The anatomy of a DQG certificate for FCC⁻ with C1–C2–F at 105°, (6e, 5o)

The model geometry is linear, with these bond lengths in Å: C1–C2 1.25; C2–F 1.33. From there the angle C1–C2–F is set to 105°. H is the Coulomb Hamiltonian of 6 electrons in the 5 natural orbitals of a ¹A′ CASSCF/cc-pVDZ solution, with 8 inner orbitals (7 a′, 1 a″) kept full. This finite model is defined by its integrals in double precision, and its lower bounds say nothing about the continuum.

Orbitals (Cs labels; main atomic weights):
1 (a′): on C1; C1 2s 67%, C1 2p 27%
2 (a″): π(C1–C2); C1 2p 51%, C2 2p 47%
3 (a′): mixed; C2 2p 57%, C2 2s 21%
4 (a′): nonbonding; C1 2p 71%, C2 2p 17%
5 (a″): π*(C1–C2); C2 2p 49%, C1 2p 48%

The determinant Φ with occupations |22200⟩ lies at −174.9634 hartree. E is H's lowest singlet eigenvalue, in millihartree (mEh) from there, and −E will be called the correlation energy. Which spin and symmetry blocks of the D, Q and G conditions carry the lower bound, and which squares hold its slack?

Energy bounds are rounded outwards (lower ones down, upper ones up). The gaps and percentages that follow come from the printed numbers, except the channels' shares in Φ and Ψ, which are rounded to add up to 100%.

⟨H⟩ is linear in the one- and two-electron density matrices (the moments), so its minimum under conditions that every state obeys is a lower bound, here certified in interval arithmetic. The minimizing moments are called the optimum. With annihilators a, occupations n = a†a and their total N, ⟨B†B⟩ ≥ 0 for any linear combination B of monomials aa (D), a†a† (Q) or a†a (G). For aaa (T1) or a†aa (T2), the three-electron terms cancel in ⟨B†B + BB†⟩ ≥ 0. T2′ is ⟨B†B + CC†⟩ ≥ 0, where C is of type a†aa and B adds single annihilators to it. The moments are spin-invariant, and obey the sum rules ⟨X(N − 6)⟩ = ⟨XS_z⟩ = 0 for X = 1 or a†a. So the 6 electrons form 6 singlet and 9 triplet pairs, and the 4 holes 3 and 3. The singlet operators are P(p,q) = (a_p↑a_q↓ + a_q↑a_p↓)/√2, P(p,p) = a_p↑a_p↓ and C(p,q) = (a†_p↑a_q↑ + a†_p↓a_q↓)/√2, and the triplets are represented by R(p,q) = a_p↑a_q↑ and M(p,q) = a†_p↑a_q↓. Each condition thus splits into a singlet and a triplet channel, which are matrices with a row for each operator.

Full CI (28 ¹A′ functions) gives a state Ψ with the leading weights |22200⟩ 0.922, |21111⟩ 0.026, |22020⟩ 0.023, |20202⟩ 0.017, |02220⟩ 0.0040, |22002⟩ 0.0021 and occupations 1.989, 1.934, 1.917, 0.089, 0.072. Ψ proves E ≤ −73.889 and is numerically exact, so a lower bound's gap to that is its own slack. DQG gives E ≥ −78.95 in 0.03 s, a gap of 5.061 mEh, or 6.8% of the correlation energy.

The multipliers found write H − L = Σ w B†B, with L the bound and w ≥ 0 in mEh, up to the sum rules and the spin average. So in Φ the squares add up to −L = 78.95 mEh. These are the largest, with the leading terms of each normalized B (all such details are uncertified).
block | terms of B that annihilate Φ | its other terms | w | ⟨B†B⟩ in Φ | product
G singlet A′ | 0.72 C(2,5) + 0.54 C(3,4) + … | 0.23 C(1,1) − 0.21 C(3,3) + 0.20 C(4,3) + 0.19 C(5,2) + … | 686 | 0.075 | 51.5
Q singlet A′ | 0.95 P†(1,1) − 0.25 P†(1,3) + … | 0.09 P†(4,4) + 0.06 P†(5,5) | 748 | 0.011 | 8.23
Q singlet A′ | 0.78 P†(3,3) − 0.39 P†(3,4) + 0.34 P†(2,2) + … | 0.12 P†(4,4) + 0.09 P†(5,5) | 185 | 0.024 | 4.44
D singlet A′ | 0.77 P(5,5) + 0.60 P(4,4) + … | 0.15 P(3,3) + 0.11 P(2,2) + 0.07 P(1,1) + … | 108 | 0.039 | 4.21
That is 87% of the sum.

In Ψ they add up to the gap, and the bound would be exact if every B annihilated Ψ. These are the largest there.
block | terms of B that annihilate Φ | its other terms | w | ⟨B†B⟩ in Ψ | product
G singlet A′ | 0.72 C(2,5) + 0.54 C(3,4) + … | 0.23 C(1,1) − 0.21 C(3,3) + 0.20 C(4,3) + 0.19 C(5,2) + … | 686 | 0.0025 | 1.72
G singlet A″ | 0.86 C(3,5) + 0.46 C(2,4) − 0.17 C(4,5) + … | 0.06 C(5,3) − 0.02 C(5,1) | 217 | 0.0021 | 0.456
G singlet A″ | 0.67 C(4,5) + 0.62 C(3,2) − 0.25 C(2,3) + … | 0.01 C(5,3) | 150 | 0.0030 | 0.450
G triplet A″ | 0.55 M(3,5) − 0.52 M(2,4) + 0.37 M(3,2) + … | −0.07 M(4,2) + 0.03 M(5,3) + 0.01 M(5,1) | 115 | 0.0031 | 0.357
That is 59% of the sum.

Each channel's share of those two sums, over all its squares before rounding, and the bound without it:
channel | rows | in Φ | in Ψ | E ≥ without it | factor on the gap
D singlet | 15 | 5% | 3% | −80.13 | ×1.23
D triplet | 10 | < 1% | < 1% | −78.95 | ×1.00
Q singlet | 15 | 18% | 11% | −91.51 | ×3.48
Q triplet | 10 | < 1% | 8% | −79.85 | ×1.18
G singlet | 25 | 67% | 61% | −250.7 | ×34.9
G triplet | 25 | 10% | 17% | −81.64 | ×1.53

Without the G singlet, the optimum violates G, for example on orbitals 2 [π(C1–C2)], 3 [mixed], 4 [nonbonding] and 5 [π*(C1–C2)]. Take B₁ = a†₅↓a₂↓, B₂ = a†₄↓a₃↓ and B₃ = a†₂↑a₅↑.
rounded mean of | Ψ | optimum
B₁†B₁ = n₂↓(1−n₅↓) = n₂↓ − n₂↓n₅↓ | 0.962 | 0.854
B₂†B₂ = n₃↓(1−n₄↓) = n₃↓ − n₃↓n₄↓ | 0.952 | 0.842
B₃†B₃ = (1−n₂↑)n₅↑ = n₅↑ − n₂↑n₅↑ | 0.031 | 0.145
B₁†B₂ = a†₂↓a₅↓a†₄↓a₃↓ = −a†₂↓a†₄↓a₅↓a₃↓ | 0.026 | 0.001
B₁†B₃ = a†₂↓a₅↓a†₂↑a₅↑ = a†₂↑a†₂↓a₅↓a₅↑ | −0.130 | −0.349
B₂†B₃ = a†₃↓a₄↓a†₂↑a₅↑ = −a†₂↑a†₃↓a₅↑a₄↓ | −0.093 | −0.348
For B = B₁ + B₂ + 2B₃, the last column gives ⟨B†B⟩ = 0.854 + 0.842 + 4×0.145 + 2×0.001 − 4×0.349 − 4×0.348 = −0.510, against 1.198 in Ψ.

Without the Q singlet, the optimum violates Q, for example on orbitals 1 [on C1] and 4 [nonbonding]. Take B₁ = a†₄↑a†₄↓ and B₂ = a†₁↑a†₁↓.
rounded mean of | Ψ | optimum
B₁†B₁ = (1−n₄↑)(1−n₄↓) = 1 − n₄↑ − n₄↓ + n₄↑n₄↓ | 0.942 | 0.932
B₂†B₂ = (1−n₁↑)(1−n₁↓) = 1 − n₁↑ − n₁↓ + n₁↑n₁↓ | 0.005 | −0.001
B₁†B₂ = a₄↓a₄↑a†₁↑a†₁↓ = a†₁↑a†₁↓a₄↓a₄↑ | −0.062 | −0.119
The last column's −0.001 for B₂ is already impossible, and the cross term makes it worse. For B = B₁ + 5B₂, ⟨B†B⟩ = 0.932 − 25×0.001 − 10×0.119 = −0.283, against 0.447 in Ψ.

Without the G triplet, the optimum violates G, for example on orbitals 4 [nonbonding] and 5 [π*(C1–C2)]. Take B₁ = a†₅↑a₅↓ and B₂ = a†₄↑a₄↓.
rounded mean of | Ψ | optimum
B₁†B₁ = (1−n₅↑)n₅↓ = n₅↓ − n₅↑n₅↓ | 0.0143 | 0.0087
B₂†B₂ = (1−n₄↑)n₄↓ = n₄↓ − n₄↑n₄↓ | 0.0134 | 0.0055
B₁†B₂ = a†₅↓a₅↑a†₄↑a₄↓ = a†₄↑a†₅↓a₅↑a₄↓ | −0.0081 | −0.0094
In the last column the cross term's size exceeds the Cauchy–Schwarz limit √(0.0087×0.0055) = 0.0069. For B = B₁ + B₂, ⟨B†B⟩ = 0.0087 + 0.0055 − 2×0.0094 = −0.0046, against 0.0115 in Ψ.

Without the D singlet, the optimum violates D, for example on orbitals 3 [mixed], 4 [nonbonding] and 5 [π*(C1–C2)]. Take B₁ = a₃↓a₃↑, B₂ = a₄↓a₄↑ and B₃ = a₅↓a₅↑.
rounded mean of | Ψ | optimum
B₁†B₁ = n₃↑n₃↓ | 0.9450 | 0.9467
B₂†B₂ = n₄↑n₄↓ | 0.0310 | 0.0347
B₃†B₃ = n₅↑n₅↓ | 0.0215 | 0.0221
B₁†B₂ = a†₃↑a†₃↓a₄↓a₄↑ | −0.1501 | −0.1705
B₁†B₃ = a†₃↑a†₃↓a₅↓a₅↑ | −0.0458 | −0.0626
B₂†B₃ = a†₄↑a†₄↓a₅↓a₅↑ | 0.0119 | −0.0034
For B = B₁ + 4B₂ + 3B₃, the last column gives ⟨B†B⟩ = 0.9467 + 16×0.0347 + 9×0.0221 − 8×0.1705 − 6×0.0626 − 24×0.0034 = −0.1204, against 0.4445 in Ψ.

Without the Q triplet, the optimum violates Q, for example on orbitals 2 [π(C1–C2)], 3 [mixed], 4 [nonbonding] and 5 [π*(C1–C2)]. Take B₁ = a†₃↑a†₄↑ and B₂ = a†₂↑a†₅↑.
rounded mean of | Ψ | optimum
B₁†B₁ = (1−n₃↑)(1−n₄↑) = 1 − n₃↑ − n₄↑ + n₃↑n₄↑ | 0.0041 | 0.0018
B₂†B₂ = (1−n₂↑)(1−n₅↑) = 1 − n₂↑ − n₅↑ + n₂↑n₅↑ | 0.0024 | −0.0010
B₁†B₂ = a₄↑a₃↑a†₂↑a†₅↑ = a†₂↑a†₅↑a₄↑a₃↑ | −0.0030 | −0.0036
The last column's −0.0010 for B₂ is already impossible, and the cross term makes it worse. For B = B₁ + B₂, ⟨B†B⟩ = 0.0018 − 0.0010 − 2×0.0036 = −0.0064, against 0.0005 in Ψ.

Dropping a single symmetry block of G gives these lower bounds, and factors on the gap.
symmetry | rows | singlet | triplet
A′ | 13 | −250.7 (×34.9) | −81.61 (×1.53)
A″ | 12 | −83.23 (×1.85) | −79.12 (×1.03)

Adding three-index channels to DQG, one at a time:
added | rows | E ≥ | gap closed | seconds
T1 doublet | 40 | −76.39 | 51% | 0.05
T1 quartet | 10 | −78.95 | 0% | 0.04
T2′ doublet | 130 | −74.409 | 90% | 0.1
T2′ quartet | 50 | −75.740 | 63% | 0.05
all four | 230 | −74.406 | 90% | 0.2